Bounds from closed walks for the Hubbard model on a chain with 8-rings and six sites per cell at n = 1

Spin-½ electrons move on an infinite one-dimensional lattice with sites A, B, C, D, E and F in each cell. Each cell's bonds, with the far end's cell offset in brackets, are of three types:
  α: A–B, C–F, with t = 1
  β: D–E, with t = 1
  γ: B–D, E–F, A–D(1), E–C(1), with t = 1.5
Coordination numbers are 2 for A, B, C and F, and 3 for D and E.

  H = −Σ_bonds t T_ij + Σ_sites U d_i,

with T_ij = Σ_σ (c†_iσ c_jσ + h.c.), n_i = n_i↑ + n_i↓ and d_i = n_i↑ n_i↓. Here U = 1. There is n = 1 electron per site, and e is the ground-state energy per site. What do closed walks prove about e and ⟨d⟩?

Bounds are rounded outwards (lower ones down, upper ones up). Gaps come from the printed bounds, as does the percentage after “at least”, which is rounded down.

The Langer–Mattis bound. The lattice is bipartite, so averaging over particle–hole conjugation makes every ⟨n_iσ⟩ = ½. Then b_iσ = (2n_i,−σ − 1)c_iσ has {b, b†} = 1 and ⟨{c, b†}⟩ = 0, so c and b obey Pauli's principle as two orbitals would. Since d = (c†b + b†c)/4 + n_σ/2, H is quadratic in them apart from U/4 per site, and a level ε of the hopping matrix gives the block [[ε, 0.125], [0.125, 0]] for each spin. Filling the negative levels gives
  e ≥ 0.25 − avg √(ε² + 0.0625),
where avg is the mean over that matrix's spectrum. The Fermi sea in a staggered magnetic field ±Δ has ⟨d_i⟩ = ¼ − m_i², m_i being its staggered shift of ⟨n_i↑⟩. With |U|m² ≥ 2Δm − Δ²/|U|,
  e ≤ 0.25 + Δ² − avg √(ε² + Δ²).

At wave number k the levels solve ε⁶ − 12ε⁴ + (9 cos k)ε³ + 32.25ε² − (49.5 cos k)ε + 9.125 + 10.125 cos 2k = 0. Let w count the walks of j steps to each site, weighted by the product of their t. Then Σw², averaged over the start, is M_2j = avg ε^2j.
  From A (and likewise B, C and F), by j:
    1: 1.5 on D(1); 1 on B. Σw² = 3.25.
    2: 3.25 on A; 2.25 on B(1); 1.5 on D, E(1). Σw² = 20.125.
    3: 9.75 on D(1); 5.5 on B; 2.25 on A(−1), A(1), F(1), C(2); 1.5 on E. Σw² = 147.8125.
    4: 20.125 on A; 16.875 on B(1); 16.5 on E(1); 13.125 on D; 4.5 on C(1); 3.375 on D(2); 2.25 on B(−1), F, F(2). Σw² = 1181.125.
    5: 72 on D(1); 39.8125 on B; 29.25 on F(1); 27 on C(2); 23.25 on E; 21.9375 on A(−1), A(1); 6.75 on E(2); 5.0625 on B(2); 3.375 on D(−1); 2.25 on C. Σw² = 9944.3125.
  From D (and likewise E), by j:
    1: 1.5 on A(−1), B; 1 on E. Σw² = 5.5.
    2: 5.5 on D; 1.5 on B(−1), A, F, C(1). Σw² = 39.25.
    3: 10 on E; 9.75 on A(−1), B; 2.25 on D(−1), D(1); 1.5 on C, F(1). Σw² = 304.75.
    4: 39.25 on D; 16.5 on F, C(1); 13.125 on B(−1), A; 4.5 on E(−1), E(1); 3.375 on A(−2), B(1). Σw² = 2492.875.
    5: 88.75 on E; 72 on A(−1), B; 29.25 on D(−1), D(1); 23.25 on C, F(1); 6.75 on F(−1), C(2); 3.375 on B(−2), A(1). Σw² ≈ 21151.
    6: 304.75 on D; 156.375 on F, C(1); 115.875 on B(−1), A; 74.25 on E(−1), E(1); 47.25 on A(−2), B(1); 6.75 on C(−1), F(2); 5.0625 on D(−2), D(2). Σw² ≈ 184270.
Carried on to j = 6, this gives M_2 = (4 × 3.25 + 2 × 5.5)/6 = 4, M_4 = (4 × 20.125 + 2 × 39.25)/6 = 26.5, M_6 = (4 × 147.8125 + 2 × 304.75)/6 = 200.125, M_8 = (4 × 1181.125 + 2 × 2492.875)/6 = 1618.375, M_10 ≈ 13680 and M_12 ≈ 119180. Numbers marked ≈ are rounded from exact fractions, which the later steps use.

In x = ε², the square root has negative even derivatives and positive odd ones. So Gauss's quadrature overestimates its mean, and Radau's, with an extra node at x = 0, underestimates it.
  One Gauss node, at M_2: e ≥ 0.25 − √(4 + 0.0625) ≥ −1.7656.
  One Radau node, at M_4/M_2 = 6.625 with weight M_2²/M_4 = 32/53, and Δ = 0.22: 0.25 + 0.0484 − (21/53) × 0.22 − (32/53)√(6.625 + 0.0484) gives e ≤ −1.3484.
More nodes are zeros of the orthogonal polynomials P_(j+1) = εP_j − a_j P_(j−1), with a_j = 4, 2.625, 131/56, 5403/1834, ≈2.5283, ≈1.8652. An equation with ≈ has rounded coefficients, and the nodes solve the exact one. Each sum is of weight × square root, and its bound is certified from unrounded values.
  Gauss, to M_6: 28x² − 251x + 262 = 0 at 1.20610 and 7.75819; 0.57359 × 1.12632 + 0.42641 × 2.79655 ≈ 1.83852, so e ≥ −1.5886.
  Radau, to M_8, Δ = 0.16: 2096x² − 24964x + 60521 = 0 at 3.38819 and 8.52212; 0.26783 × 0.16000 + 0.43625 × 1.84764 + 0.29592 × 2.92365 ≈ 1.71405, so e ≤ −1.4384.
  Gauss, to M_10: 14408x³ − 208032x² + 742578x − 340865 = 0 at 0.53674, 4.89228 and 9.00963; 0.40565 × 0.77411 + 0.38195 × 2.22593 + 0.21240 × 3.01200 ≈ 1.80396, so e ≥ −1.5540.
  Radau, to M_12, Δ = 0.12: x³ − 16.304x² + 73.754x − 77.515 ≈ 0 at 1.50608, 5.58897 and 9.20878; 0.18608 × 0.12000 + 0.29252 × 1.23308 + 0.34312 × 2.36714 + 0.17828 × 3.03697 ≈ 1.73667, so e ≤ −1.4722.
Walks of 16 steps give −1.5456 ≤ e ≤ −1.4852, and of 24 steps give −1.5396 ≤ e ≤ −1.4948, and of 32 steps give −1.5379 ≤ e ≤ −1.4985, in <0.1 s. By Radau's rule the lower formula is at most −1.5363.

Anderson's bound instead spreads one cell of H − μN over equivalent terms of an operator h on the sites A0 B0 A1 B1 D1 E1, numbered from 1, and takes its lowest level over all particle numbers. Sites are named by position, so B1 is site B of cell 1. The best weights, at μ = 0.66, round to
  h = −2(T_12 + T_34)/2 − T_56 − 6(T_15 + T_45)/2 + 3.46(d_1 + d_4)/2 + 0.54(d_2 + d_3)/2 + 1.99 d_5 + 0.01 d_6 − 2.05(n_1 + n_4)/2 − 0.59(n_2 + n_3)/2 − 1.15 n_5 − 0.17 n_6.
With 0, 1, 2, … electrons the lowest levels are about 0.00, −5.52, −10.43, −11.90, −13.11, −13.53, −13.916, −13.85, −13.76, −12.87, −11.72, −7.12, −1.92. The proved minimum gives e ≥ [−13.9162 + 0.66 × 6]/6 ≥ −1.6594.
Below, U varies, and the best bounds' gap is relative to |upper bound|.
U | Langer–Mattis | cluster | upper bound | gap
0.25 | −1.6972 | −1.8351 | −1.6842 | 0.77%
0.5 | −1.6406 | −1.7750 | −1.6222 | 1.1%
1 | −1.5379 | −1.6594 | −1.4985 | 2.6%
2 | −1.3641 | −1.4471 | −1.2552 | 8.7%
4 | −1.1004 | −1.0979 | −0.8574 | 28%
The cluster is better at U = 4. At large U the two formulas tend to −8/|U| and −4/|U|.

At U = 1, a Hartree–Fock state with no appreciable local spins and about equal densities on equivalent sites improves the upper bound to −1.5036, so at least 12% of the gap between the two 32-step bounds lies on the upper side. Thus −1.5379 ≤ e ≤ −1.5036. The lower bound comes from walks of 32 steps, by a separate certificate that is not shown. Since e is concave in U with slope ⟨d⟩, the chord to U = 2 gives ⟨d⟩ ≥ (−1.3641 + 1.5036)/1 ≥ 0.139, and that to U = 0 gives ⟨d⟩ ≤ (−1.5036 + 1.7577)/1 ≤ 0.255, no better than the obvious ¼. The bound −1.7577 at U = 0 is from the same Gauss rule. Uncertified, the 32-step lower bound's slope is 0.193, and the best trial state has 0.250.